Two fermions and an impurity in a one-dimensional trap

Two identical fermions A of mass 3 and an atom B of mass 1 move on a continuous line, each in a harmonic trap with ħ = ω = 1. Pairs repel by gδ(x − x′), with g(AB) = 1. E is the second level of even parity of the internal motion, without the centre of mass's ½.

Bounds are rounded outwards (lower ones down, upper ones up). Gaps come from the printed numbers.

In mass-scaled coordinates this is a plane oscillator, where a pair of reduced mass μ makes a δ line of strength γ = g√μ: 1√(3/4) = 0.86603 for AB. Each ordering fills a wedge of angle φ, with cos²φ = (3/2) × (3/4)/3² = 1/8 (69.295°) for AAB and cos²φ = (3/4) × (3/4)/1² = 9/16 (41.410°) for ABA. Free levels are 3, 5, 5, 7, 7, 7, 9, 9, …, and hard cores on all three pairs give 3 + 180°/69.295° in AAB, so 5 ≤ E ≤ 5.598.

In the free states with (3, 1) and (1, 3) quanta along and across AA, √π V = 2 × 0.86603 × [[0.3170, −0.1188], [−0.1188, 0.5221]] ≈ [[0.549, −0.206], [−0.206, 0.904]], with eigenvalues 0.455 and 0.998, so first order estimates 5 + 0.455/√π = 5.257.

Weinstein weakens each line by letting it act on only n Hermite modes. With G their free resolvent, each negative eigenvalue of 1/γ + G(ε) is a level lifted above ε. One mode for each line lifts this level by less than 0.01.

Rayleigh–Ritz with polynomials in each wedge's polar coordinates gives upper bounds. Gaps are relative to the shift from 5, about 0.189.
n | trial functions | lower | upper | gap | time
1 | hard cores | 5.00 | 5.60 | 317% | 40 ms
2 | hard cores | 5.05 | 5.60 | 291% | 50 ms
4 | 36 | 5.18916 | 5.18934 | 0.095% | 50 ms
8 | 78 | 5.1892013 | 5.1892029 | 0.00085% | 70 ms
16 | 170 | 5.18920272 | 5.18920283 | 5.8×10⁻⁵% | 0.13 s
So 5.18920272 ≤ E ≤ 5.18920283.

The same methods enclose the other low levels of this symmetry.
level | free | bounds (lower at n = 8) | all cores hard
lowest | 3 | [3.217985, 3.217987] | 1 + 180°/69.295° ≈ 3.598 in AAB
third | 5 | [5.439216, 5.439217] | 1 + 360°/69.295° ≈ 6.195 in AAB
fourth | 7 | [7.169848, 7.169853] | 5 + 180°/69.295° ≈ 7.598 in AAB
fifth | 7 | [7.293768, 7.293770] | 3 + 360°/69.295° ≈ 8.195 in AAB
sixth | 7 | [7.456945, 7.456946] | 1 + 540°/69.295° ≈ 8.793 in AAB

Scaling all couplings:
g(AB) | lower at n = 16 | upper
0.1 | 5.0248492 | 5.0248493
0.5 | 5.1095428 | 5.1095429
2 | 5.2935299 | 5.2935305
10 | 5.5018251 | 5.5018292